A moment bootstrap for the attractive Hubbard model on the kagome lattice at n = 1

Spin-½ electrons move on an infinite two-dimensional lattice with sites A, B and C in each cell. Each cell's bonds, with the far end's cell offset in brackets, are A–B, A–C, B–C, B–A(1,0), C–A(0,1), B–C(1,−1). Each site has four bonds.

  H = −Σ_bonds t T_ij + Σ_sites U d_i,

with T_ij = Σ_σ (c†_iσ c_jσ + h.c.), n_i = n_i↑ + n_i↓ and d_i = n_i↑ n_i↓. Here t = 1 and U = −3. There is n = 1 electron per site, and e is the ground-state energy per site. Which families of operators raise the lower bound on e most?

Bounds on e are rounded outwards (lower ones down, upper ones up). Gaps and percentages come from the rounded bounds.

For any operators O_a, the matrix ⟨O_a† O_b⟩ is positive semidefinite. The expectation values (moments) of a ground state averaged over the symmetries of H obey this. So the least energy of all symmetric moments that do, and that have the given density, is a lower bound, which a sum of squares certifies. Sites are named by position, so B10 is site B of cell (1,0). The equation of motion
  [c↑(A11), H] = −[c↑(B01) + c↑(C10) + c↑(B11) + c↑(C11)] − 3 n↓(A11) c↑(A11)
suggests which O to try.

Positive density matrices on single bonds, kept throughout, give e ≥ −4.8198. At that optimum the amplitudes g = ⟨c†_i↑ c_j↑⟩ around a site have Σg² = 4 × 0.4914² ≈ 0.966, above Pauli's limit ⟨n↑⟩(1 − ⟨n↑⟩) = 0.500 × 0.500 ≈ 0.250. Operators are taken from windows: those of radius 0 to 2, counted in bonds, around the sites A00 B00 hold 2, 7 and 17 sites. Taking as O every c_i and c†_i in the largest window gives −3.2056. That optimum has Σg² = 4 × 0.223² ≈ 0.199. The site is empty, spin up, spin down or doubly occupied with probabilities 0.4738, 0.0262, 0.0262 and 0.4738, for which Cauchy–Schwarz allows 0.0262(√0.4738 + √0.4738)² ≈ 0.050, so no state has these moments. Adding b_iσ = (2n_i,−σ − 1)c_iσ gives −2.7243. With windows of radius 0, 1 and 2 this bound is −4.8198, −2.7719 and −2.7243.

Upper bounds come from trial states. Uncorrelated sites, filled at random so as to minimize just the on-site terms, have energy −1.5. A BCS state (on-site pair amplitudes up to 0.24) gives e ≤ −2.5155. Separate strips holding 8/9 of the bonds, in matrix-product states of bond dimension 120, give e ≤ −2.4780. A gap is the distance from a lower bound to −2.5155, relative to the energy −1.5 + 2.5155 = 1.0155 gained over the uncorrelated sites.

Each round now tries every remaining family and keeps the best. One-site operators fill the window of radius 2, and the others that of radius 1, which has 9 bonds. Here a pair i, j is a bond; a triple i, j, k is any three connected sites; l is two bonds from i; ñ_i = n_i − 1; S is the spin. Adjoints and all spin components are included. The 3-site ρ is the density matrix of the sites A00 B00 C00, A01 B01 C10 and A00 B00 A10. A ground state also has ⟨[H, O]⟩ = 0, which is tried for number-conserving O of low degree whose equation needs no new moments. Trials above a size limit were skipped. Each entry is the rise of the rounded lower bound, in percent of the distance 0.2088 from −2.7243 to the upper bound, and 0 stands for anything under 0.05.
family | new moments at first | round 1 | round 2 | round 3 | round 4 | round 5
{n_i, n_i², S_i, c†_i c_j} | 149 | 0 | 0.7 | 0 | 0 | 0
{c_i c_i, c_i c_j} | 53 | 0 | 0 | 0 | 0 | 0
ñ_i c_j | 105 | 12.2 | kept | kept | kept | kept
S_i c_j | 132 | 10.3 | 5.5 | 3.3 | kept | kept
c†_i c_j c_j | 106 | 1.4 | 7.4 | kept | kept | kept
S_i S_j | 29 | 0 | 0 | 0 | 0 | 0
{c†_i b_j, b†_i b_j} | 265 | 0 | 0 | 0 | 0 | 0
c†_i c_j c_k | 793 | 0.6 | 3.6 | 2.5 | not tried | not tried
S_i c_l | 175 | 0.3 | 0.7 | 0.3 | 1.1 | 0.9
3-site ρ | 114 | 0 | 0 | 0 | 0.1 | 0.1
⟨[H, O]⟩ = 0 | 0 | 0 | 0.2 | 0.2 | 1.4 | kept
Once ñ_i c_j is in, the gain from c†_i c_j c_j grows from 1.4% to 7.4%. Once ñ_i c_j is in, the gain from c†_i c_j c_k grows from 0.6% to 3.6%.

In the ladder each row adds to those above it. The last columns are some uncertified means at one optimum. Sums and limits use their unrounded values.
added | moments | largest matrix | seconds for this solve alone | lower bound | gap | d_i | T_ij | S_i·S_j | Σg² | its Cauchy–Schwarz limit
bonds only | 10 | 4 | <0.1 | −4.8198 | 227% | 0.296 | 1.966 | −0.306 | 0.966 | 0.242
c_i | 23 | 17 | <0.1 | −3.2056 | 68% | 0.474 | 0.892 | −0.039 | 0.199 | 0.050
b_i | 53 | 34 | <0.1 | −2.7243 | 21% | 0.363 | 0.817 | −0.096 | 0.167 | 0.199
ñ_i c_j | 158 | 52 | 0.1 | −2.6988 | 18% | 0.346 | 0.830 | −0.096 | 0.172 | 0.213
c†_i c_j c_j | 308 | 70 | 0.3 | −2.6833 | 17% | 0.339 | 0.834 | −0.081 | 0.174 | 0.219
S_i c_j | 531 | 88 | 0.6 | −2.6764 | 16% | 0.336 | 0.834 | −0.050 | 0.174 | 0.220
⟨[H, O]⟩ = 0 | 531 | 88 | 0.5 | −2.6735 | 16% | 0.332 | 0.838 | −0.052 | 0.176 | 0.223
S_i c_l | 836 | 104 | 1 | −2.6717 | 15% | 0.332 | 0.838 | −0.053 | 0.175 | 0.223
A spin with four neighbours has Σ_j S_i·S_j ≥ −1.5. In the row 'c_i', a site holds a spin with probability 0.052, which allows −0.078, yet the sum is −0.158. The later rows respect this to 0.01.

From the bound −2.6717 after round 5, leaving out c_i costs 0.1169; b_i costs 0.0758; ñ_i c_j costs 0.0189; c†_i c_j c_j costs 0.0138; S_i c_j costs 0.0102; ⟨[H, O]⟩ = 0 costs 0.0024; S_i c_l costs 0.0018.

The gap 0.1562 of the best bound splits among the terms of H by the difference of their uncertified means:
term | coefficient per site | mean in the bound | in the best trial state | part of the gap
d_i | −3 | 0.3321 | 0.3066 | 0.0765
T_ij | −2 | 0.8376 | 0.7978 | 0.0796
These approximate parts add up to 0.1561.

Result: −2.6717 ≤ e ≤ −2.5155, a gap of 15%.